Choosing N-representability conditions beyond P, Q and G: one B≡N bond and one C–H σ bond of the molecule N=BC1CC1 with its B–N–H6 angle at 180°

The molecule C₃H₆BN (SMILES N=BC1CC1, with its heavy atoms numbered from the left), with its B–N–H6 angle set to 180°. Bond lengths in Å: N–B 1.24; C3–H7 1.09. We keep 8 electrons in 8 localized RHF/6-31G orbitals, and freeze the other 28. Filled in the mean field: 1 = σ(N–B), 2 = σ(C3–H7), 3 = π(N–B), 4 = π′(N–B). Empty: 5 = π*(N–B), 6 = π*′(N–B), 7 = σ*(C3–H7), 8 = σ*(N–B).

H = Σ h_pq E_pq + ½ Σ (pq|rs)(E_pq E_rs − δ_qr E_ps), where E_pq = a_p†a_q + b_p†b_q, and a and b annihilate up and down electrons. Our bounds are for this finite model, defined by these rounded integrals, with h_pq = h_qp, (pq|rs) = (qp|rs) = (rs|pq) and all others zero. Repulsion integrals under 6 were replaced by their mean field. All energies are in millihartree.
h11 = −4305, h22 = −2482, h33 = −3335, h44 = −3337, h55 = −2727, h66 = −2697, h77 = −1583, h88 = −2648, h12 = 4, h18 = −433, h23 = −17, h25 = 51, h27 = −114, h28 = −2, h35 = −342, h37 = 40, h46 = −343, h57 = 54, h58 = −1, h67 = 1, h78 = −5
(11|11) = 782, (11|22) = 197, (11|33) = 574, (11|44) = 576, (11|55) = 498, (11|66) = 492, (11|77) = 195, (11|88) = 670, (22|22) = 680, (22|33) = 185, (22|44) = 182, (22|55) = 243, (22|66) = 242, (22|77) = 639, (22|88) = 212, (33|33) = 538, (33|44) = 493, (33|55) = 450, (33|66) = 414, (33|77) = 183, (33|88) = 516, (44|44) = 543, (44|55) = 419, (44|66) = 443, (44|77) = 180, (44|88) = 516, (55|55) = 474, (55|66) = 431, (55|77) = 241, (55|88) = 488, (66|66) = 467, (66|77) = 240, (66|88) = 483, (77|77) = 649, (77|88) = 210, (88|88) = 621
(13|13) = 86, (14|14) = 86, (15|15) = 26, (16|16) = 26, (18|18) = 135, (25|25) = 9, (27|27) = 158, (34|34) = 24, (35|35) = 115, (36|36) = 11, (38|38) = 32, (45|45) = 11, (46|46) = 111, (48|48) = 31, (56|56) = 20, (58|58) = 47, (68|68) = 47
(11|18) = 122, (11|23) = 7, (11|25) = −19, (11|27) = 21, (11|28) = 7, (11|35) = 78, (11|37) = −14, (11|46) = 77, (22|18) = −19, (22|23) = −15, (22|25) = 48, (22|28) = −12, (22|35) = −38, (22|37) = 12, (22|46) = −35, (22|57) = 15, (33|18) = 91, (33|25) = −16, (33|27) = 18, (33|35) = 102, (33|37) = −13, (33|46) = 87, (33|57) = −6, (44|18) = 94, (44|25) = −14, (44|27) = 18, (44|35) = 90, (44|37) = −12, (44|46) = 104, (55|18) = 17, (55|23) = 9, (55|25) = −19, (55|27) = 31, (55|37) = −6, (55|46) = 10, (66|18) = 14, (66|23) = 7, (66|25) = −15, (66|27) = 34, (66|35) = 6, (66|37) = −6, (77|18) = −18, (77|23) = −13, (77|25) = 44, (77|27) = −10, (77|28) = −11, (77|35) = −37, (77|37) = 13, (77|46) = −35, (77|57) = 15, (88|18) = 85, (88|23) = 8, (88|25) = −19, (88|27) = 26, (88|35) = 46, (88|37) = −11, (88|46) = 46
(13|15) = 13, (13|38) = 10, (13|58) = 54, (14|16) = 12, (14|48) = 11, (14|68) = 53, (15|38) = 27, (16|48) = 26, (18|35) = 94, (18|46) = 92, (27|35) = −7, (27|37) = −6, (27|46) = −8, (27|57) = 17, (34|36) = 7, (34|45) = 7, (34|56) = 15, (35|37) = −6, (35|46) = 91, (36|45) = 11

How cheaply can we bound the energy E of the lowest singlet to within 0.3? The variational 2-RDM (two-electron reduced density matrix) lower bound, or bootstrap, is a semidefinite program. Its unknowns are the one- and two-body moments (expectation values), and it minimizes ⟨H⟩ under conditions that the true state meets. The moments that it finds, the minimizer, need not be those of any state. They can be taken real, and averaged over spin rotations. We start with the sum rules ⟨N⟩ = 8, ⟨E_pq N⟩ = 8⟨E_pq⟩ and ⟨S²⟩ = 0, and with ⟨O†O⟩ ≥ 0 for every O that removes two electrons (the P condition), adds two (Q) or moves one (G). At each step we try further conditions, going on to larger ones, up to a limit, if none gains much. We shortlist them by their results, and from that list keep the cheapest that meets the target, or else the cheapest that gains at least nine tenths as much as the best.

For orbital 1, say, α1 = a1†a1, β1 = b1†b1, α1′ = 1 − α1, n1 = E11, m1 = 2 − n1, S1 is its spin, and z1, s1 and d1 project on zero, single and double occupation. A configuration lists the number of electrons in each orbital. The upper bound comes from a trial state, here the lowest singlet eigenvector, at −16027.604. Its main configurations, with their weights rounded down, are 22220000 94.0%, 22111100 1.5%, 22022000 1.0%, 22200200 0.92%, 20220020 0.76%, 12121001 0.42%. Numbers are computed in floating point unless they are called proved. Proved bounds are rounded outwards. Unproved energies and gains can be off by 1 in their last digit, as we round them so that they add up. Working uses the printed numbers, an expectation value given without working uses the unrounded moments, and a 0 may be a small number rounded.

Step 1. P, Q and G give −16031.568, which leaves a gap of 3.964. We show a few of the moments, rounded, in units of 10⁻⁴. We mostly pick ones that differ a lot from the trial state's, or that a test below depends on.
moment | meaning | trial state | minimizer
m2m4 | holes in σ(C3–H7) times holes in π′(N–B) | 8 | 129
m2n5 | holes in σ(C3–H7) times electrons in π*(N–B) | 9 | 69
m2n6 | holes in σ(C3–H7) times electrons in π*′(N–B) | 8 | 153
S5·S7 | spin correlation of π*(N–B) and σ*(C3–H7) | −2 | −14
S7·S8 | spin correlation of σ*(C3–H7) and σ*(N–B) | 0 | 9
E51E83 | electrons from σ(N–B) to π*(N–B) and from π(N–B) to σ*(N–B) | 33 | −196
E53E64 | electrons from π(N–B) to π*(N–B) and from π′(N–B) to π*′(N–B) | −2407 | −2637
Against the trial state, the minimizer changes the terms of H that move no electrons by +7.49. Among the others, it saves most on moving two electrons from π(N–B) and π′(N–B) to π*(N–B) and π*′(N–B) (−4.03), then two electrons from σ(N–B) and π(N–B) to π*(N–B) and σ*(N–B) (−1.89), then two electrons from σ(N–B) and π′(N–B) to π*′(N–B) and σ*(N–B) (−1.56).
With K = n5 + n6 + n7 + n8 electrons excited, ⟨K(K − 1)⟩/⟨K⟩ would be 1 for double excitations alone. It is 1.08 in the trial state and 1.55 in the minimizer, whose excitations come in larger bunches.

Erdahl's T1 condition is ⟨O†O + OO†⟩ ≥ 0 for any sum O of products of three annihilators. The three-body terms cancel. T2 is like T1, but for products of a creator followed by two annihilators. The negative eigenvalues of the whole T1 matrix, over spin orbitals, add up to −1073 in those units, with most weight on products of the orbitals 267 (8%), 257 (8%), 348 (7%) and 138 (5%). Those of T2 add up to −4540, led by 3†27 (3%), 4†27 (2%), 5†38 (2%) and 6†38 (2%).

To find the numbered tests, we scan thousands of simple inequalities at the minimizer, and pick a few that it breaks, favouring short ones with a large estimated gain.

(1) W = S5·S7 − S7·S8 vanishes unless σ*(C3–H7) has an unpaired electron. If only orbital 5 has one too, W ≥ −¾, and if only 8 has, W ≥ −¼. If both have, W is 0 in the quartet and ±½√3 in the doublets. So, rounding down, W ≥ −⅞ s7.
⟨⅞ s7 + S5·S7 − S7·S8⟩ = ⅞(11) + (−14) − 9 ≈ −13.4, which is impossible. The trial state gives 2.5. Mixing in 13.4/15.9 ≈ 84% of the trial state would repair it, so alone it can close at most that much of the gap.

(2) An odd number of electrons in σ(C3–H7), π*(N–B) and σ*(C3–H7) leaves a net spin. With Y = m2 − n5 − n7 + 1 and T = S2 + S5 + S7, Y + 2Tz is odd, so its square is at least 1, and averaging over rotations gives 3Y² + 4T² ≥ 3.
⟨Y²⟩ = ⟨1 + 3 m2 − n5 − n7 + 2 z2 + 2 d5 + 2 d7 − 2 m2n5 − 2 m2n7 + 2 n5n7⟩ = 10000 + 3(170) − 527 − 175 + 2(84) + 2(134) + 2(82) − 2(69) − 2(334) + 2(44) = 9690
⟨T²⟩ = ⟨¾ s2 + ¾ s5 + ¾ s7 + 2 S2·S5 + 2 S2·S7 + 2 S5·S7⟩ = ¾(1) + ¾(259) + ¾(11) + 2(2) + 2(−1) + 2(−14) ≈ 177
⟨3Y² + 4T² − 3⟩ = 3(9690) + 4(177) − 30000 = −222, which is impossible. The trial state gives 0.

Braces limit O to some orbitals. Three sets in braces give the orbitals for each of O's three factors. Doublet or quartet limits O to that spin. We can ask that a few orbitals have a positive reduced density matrix, with only the electron numbers and spins that the other orbitals can complete. Its higher moments are new unknowns, shared with any other condition on those orbitals.
A condition's cost is its number of Lagrange multipliers: one for an equation or inequality, and r(r + 1)/2 for each spin block with r rows, which makes 6304 for P, Q and G. Its least eigenvalue is that of its matrix at the current minimizer, in the moments' units, with a row for each distinct product of operators. Its gain is the rise in the bound when we add it and solve again. A density matrix has a row for each allowed state. Higher moments are chosen to make the least eigenvalue as large as possible, even where kept conditions share them.
To search for good orbitals for a type of condition, we estimate the gains of many choices, solve with up to three of the most promising, and list the best. Other candidates may just take the orbitals of a numbered test. In all we solve with 13 conditions, and list 9.
condition | cost | least eigenvalue | gain
(1) alone | 1 | – | 0.017
(2) for every choice of orbitals | 56 | – | 0.137
density matrix of {5,7,8} | 105 | −0.99 | 0.026
density matrix of {2,5,7} | 105 | −0.82 | 0.327
T2 on {3,7,8}†{2,7}{5,7} | 276 | −8.8 | 0.144
quartet T2 on {2,3,5,7} | 300 | −15 | 0.295
density matrices of {1,3,8}, {1,4,8}, {1,5,8} and {1,6,8} | 420 | −0.83 | 0.207
T2 on {2,5,7} | 423 | −7.3 | 0.086
T1 on {1,3,4,6,8} | 875 | −11 | 0.629
We keep T1 on {1,3,4,6,8}, and the gap falls to 3.335.

Step 2.
moment | meaning | trial state | minimizer
m2m4 | holes in σ(C3–H7) times holes in π′(N–B) | 8 | 87
m2n6 | holes in σ(C3–H7) times electrons in π*′(N–B) | 8 | 105
m2n7 | holes in σ(C3–H7) times electrons in σ*(C3–H7) | 325 | 333
E73m4 | an electron from π(N–B) to σ*(C3–H7), times holes in π′(N–B) | −10 | −88
E53E64 | electrons from π(N–B) to π*(N–B) and from π′(N–B) to π*′(N–B) | −2407 | −2585
⟨K(K − 1)⟩/⟨K⟩ is 1.44, against 1.08 in the trial state.

The negative eigenvalues of T1 add up to −742, led by 267 (10%), 345 (6%), 237 (5%) and 257 (4%). Those of T2 add up to −3403, led by 4†27 (3%), 5†35 (2%), 5†27 (2%) and 3†15 (2%).

(3) This tests the amplitude for moving an electron from π(N–B) to σ*(C3–H7) with the T2 operators u = b4†a2a7 and v = b4†a2a3, writing (u,v) for ⟨u†v + vu†⟩.
(u,u) = ⟨α2β4′α7 + α2′β4α7′⟩ = ⟨½ m2 − ¼ m2m4 − ¼ m2n7 + ¼ m4n7 + ⅓ S2·S4 + ⅓ S2·S7 + ⅓ S4·S7⟩ = ½(169) − ¼(87) − ¼(333) + ¼(69) + ⅓(2) + ⅓(−1) + ⅓(−3) ≈ −3.9, which is already impossible
(v,v) = ⟨α2α3β4′ + α2′α3′β4⟩ = ⟨½ m4 + ¼ m2m3 − ¼ m2m4 − ¼ m3m4 + ⅓ S2·S3 + ⅓ S2·S4 + ⅓ S3·S4⟩ = ½(473) + ¼(75) − ¼(87) − ¼(218) + ⅓(−2) + ⅓(2) + ⅓(−44) ≈ 164
(u,v) = ⟨−a7†a3α2′ + a7†a3β4′⟩ = ⟨−⅙ E73m2 + ⅓ E73m4 − ⅙ E72E23 − ⅙ E74E43⟩ = −⅙(0) + ⅓(−88) − ⅙(1) − ⅙(−57) = −20
For O = 10u + v, (O,O) = 100(−3.9) + 164 + 20(−20) = −626, which is impossible. The trial state gives 148.

(4) An odd number of electrons in σ(C3–H7), π*′(N–B) and σ*(C3–H7) leaves a net spin. With Y = m2 − n6 − n7 + 1 and T = S2 + S6 + S7, Y + 2Tz is odd, so 3Y² + 4T² ≥ 3.
⟨Y²⟩ = ⟨1 + 3 m2 − n6 − n7 + 2 z2 + 2 d6 + 2 d7 − 2 m2n6 − 2 m2n7 + 2 n6n7⟩ = 10000 + 3(169) − 476 − 173 + 2(84) + 2(116) + 2(82) − 2(105) − 2(333) + 2(85) = 9716
⟨T²⟩ = ⟨¾ s2 + ¾ s6 + ¾ s7 + 2 S2·S6 + 2 S2·S7 + 2 S6·S7⟩ = ¾(1) + ¾(244) + ¾(10) + 2(−1) + 2(−1) + 2(−5) ≈ 177
⟨3Y² + 4T² − 3⟩ = 3(9716) + 4(177) − 30000 = −144, which is impossible. The trial state gives 9.4.

T2′ extends T2 by letting each of its two squares add its own single annihilators, on any of the same orbitals, to O.
We solve with 19 conditions, and list 11.
condition | cost | least eigenvalue | gain
(4) for every choice of orbitals | 56 | – | 0.049
T1 on {1,3,5,8} | 220 | −8.5 | 0.160
quartet T2 on {2,3,5,7} | 300 | −11 | 0.187
density matrices of {2,3,7}, {2,5,7}, {3,5,7} and {5,7,8} | 420 | −0.93 | 0.278
T2 on {2,5,7} | 423 | −8.4 | 0.098
density matrix of {2,3,4,7} | 945 | −0.35 | 0.188
T2 on {2,4,5,6}†{3,7}{2,5,7} | 1200 | −14 | 0.180
quartet T2 on {1,4,5,6,8} | 1275 | −5.6 | 0.146
T1 on {1,3,4,5,6,8} | 2695 | −10 | 0.667
quartet T2 on {2,4,5,7,8}†{2,4,5,6,7}{3,4,5,6,7} | 2850 | −11 | 0.330
T2′ on {1,3,5,8} | 2928 | −18 | 0.336
We keep T1 on {1,3,4,5,6,8}, and the gap falls to 2.668.

Step 3.
moment | meaning | trial state | minimizer
m1m2 | holes in σ(N–B) times holes in σ(C3–H7) | 2 | 51
m2n6 | holes in σ(C3–H7) times electrons in π*′(N–B) | 8 | 106
n6n7 | electrons in π*′(N–B) times electrons in σ*(C3–H7) | 8 | 109
S1·S7 | spin correlation of σ(N–B) and σ*(C3–H7) | 0 | 3
E53E64 | electrons from π(N–B) to π*(N–B) and from π′(N–B) to π*′(N–B) | −2407 | −2551
⟨K(K − 1)⟩/⟨K⟩ is 1.42, against 1.08 in the trial state.

The negative eigenvalues of T1 add up to −516, led by 357 (9%), 267 (9%), 247 (7%) and 257 (5%). Those of T2 add up to −2487, led by 3†27 (3%), 2†35 (3%), 5†27 (2%) and 7†27 (2%).

(5) This tests the spins and occupations of σ(N–B), σ(C3–H7) and σ*(C3–H7) with the T2 operators u = a1†a2a7, v = b1†a2b7 and w = b1†b2a7.
(u,u) = ⟨α1′α2α7 + α1α2′α7′⟩ = ⟨½ m2 − ¼ m1m2 + ¼ m1n7 − ¼ m2n7 − ⅓ S1·S2 − ⅓ S1·S7 + ⅓ S2·S7⟩ = ½(169) − ¼(51) + ¼(45) − ¼(334) − ⅓(1) − ⅓(3) + ⅓(−1) ≈ −2.2, which is already impossible
(v,v) = ⟨β1′α2β7 + β1α2′β7′⟩ = ⟨½ m2 − ¼ m1m2 + ¼ m1n7 − ¼ m2n7 + ⅓ S1·S2 − ⅓ S1·S7 − ⅓ S2·S7⟩ = ½(169) − ¼(51) + ¼(45) − ¼(334) + ⅓(1) − ⅓(3) − ⅓(−1) ≈ −0.8, which is already impossible
(w,w) = ⟨β1′β2α7 + β1β2′α7′⟩ = ⟨½ m2 − ¼ m1m2 + ¼ m1n7 − ¼ m2n7 − ⅓ S1·S2 + ⅓ S1·S7 − ⅓ S2·S7⟩ = ½(169) − ¼(51) + ¼(45) − ¼(334) − ⅓(1) + ⅓(3) − ⅓(−1) = 0.5
(u,v) = ⟨a1†b7†b1a7⟩ = ⟨−⅔ S1·S7⟩ = −⅔(3) = −2
(u,w) = ⟨a1†b2†b1a2⟩ = ⟨−⅔ S1·S2⟩ = −⅔(1) ≈ −0.7
(v,w) = ⟨−a2†b7†b2a7⟩ = ⟨⅔ S2·S7⟩ = ⅔(−1) ≈ −0.7
For O = 2u + v + w, (O,O) = 4(−2.2) + (−0.8) + 0.5 + 4(−2) + 4(−0.7) + 2(−0.7) = −21.3, which is impossible. The trial state gives 1.9.

We solve with 19 conditions, and list 12.
condition | cost | least eigenvalue | gain
T2 on {1,2,7} | 423 | −3.8 | 0.031
T2 on {2,5,7} | 423 | −5.3 | 0.061
T2 on {1,2,3,4,5}†{2,3}{2,7} | 750 | −6.0 | 0.173
density matrices of {2,3,5,7} and {2,5,6,7} | 1890 | −0.48 | 0.426
T2 on {2,3,5,7} | 2380 | −28 | 0.240
T1 on {1,2,3,5,7,8} | 2695 | −18 | 0.385
T2′ on {1,3,5,8} | 2928 | −1.6 | 0.023
T2′ on {2,3,5,7}†{2,3,5,7,8}{2,3,5,7,8} | 6925 | −41 | 0.396
T1 on {1,2,3,5,6,7,8} | 6958 | −19 | 0.473
T1 on {1,3,4,7}{2,5,6,8}{2,3,5,6,7,8} | 7318 | −16 | 0.452
T2 on {2,3,4,5,6,7}†{2,7}{3,4,5,6,7} | 8040 | −23 | 0.386
all of T1 | 15792 | −20 | 0.625
The last addition has cut the gain of T2′ on {1,3,5,8} from 0.336 to 0.023. We keep all of T1, and the gap falls to 2.043.

Step 4.
moment | meaning | trial state | minimizer
m2m4 | holes in σ(C3–H7) times holes in π′(N–B) | 8 | 59
m2n6 | holes in σ(C3–H7) times electrons in π*′(N–B) | 8 | 60
m4n7 | holes in π′(N–B) times electrons in σ*(C3–H7) | 8 | 60
E64² | a pair from π′(N–B) to π*′(N–B) | −1918 | −2021
E53E64 | electrons from π(N–B) to π*(N–B) and from π′(N–B) to π*′(N–B) | −2407 | −2515
Against the trial state, the minimizer changes the terms of H that move no electrons by +4.39. Among the others, it saves most on moving two electrons from π(N–B) and π′(N–B) to π*(N–B) and π*′(N–B) (−1.91), then a pair from π′(N–B) to π*′(N–B) (−1.15), then a pair from π(N–B) to π*(N–B) (−0.92).
⟨K(K − 1)⟩/⟨K⟩ is 1.26, against 1.08 in the trial state.

The negative eigenvalues of T2 add up to −333, led by 6†46 (5%), 7†27 (4%), 5†35 (3%) and 6†48 (2%).

condition | cost | least eigenvalue | gain
T2 on {1,3,4,6,8} | 9150 | −2.3 | 0.058
quartet T2 on {1,3,4,5,6,7,8} | 10878 | −1.8 | 0.049
T2′ on {1,2,3,4,5,6,8}†{5,6,8}{2,5,6,7,8} | 15382 | −4.6 | 0.523
quartet T2 | 25200 | −2.0 | 0.075
T2′ on {1,3,4,5,6,8} | 30201 | −14 | 1.286
We keep T2′ on {1,3,4,5,6,8}, and the gap falls to 0.757.

In one more step we solve with 4 conditions, but the one that we would keep narrows the gap by only 5%. We stop without it.

These four additions cost 49563, and fall short of the target. Leaving out each addition in turn would lose 0.000, 0.000, 0.534 and 1.286. For comparison, P, Q and G would leave 2.043 with all of T1 at a cost of 15792, or 0.322 with all of T2′ at a cost of 164856.

For the conditions that we kept, the Lagrange multipliers write H as a constant plus terms with nonnegative expectation values (a sum-of-squares certificate, too long to print). Rounding them and the trial state, checking in exact arithmetic and rounding the result outwards proves −16028.362 ≤ E ≤ −16027.604.
Evaluating the certificate in the trial state shows where the remaining gap is, rounded so as to add up: 0.038 in P, 0.002 in Q, 0.274 in G, 0.154 in all of T1 and 0.289 in T2′ on {1,3,4,5,6,8}. The other conditions have under 0.001 each.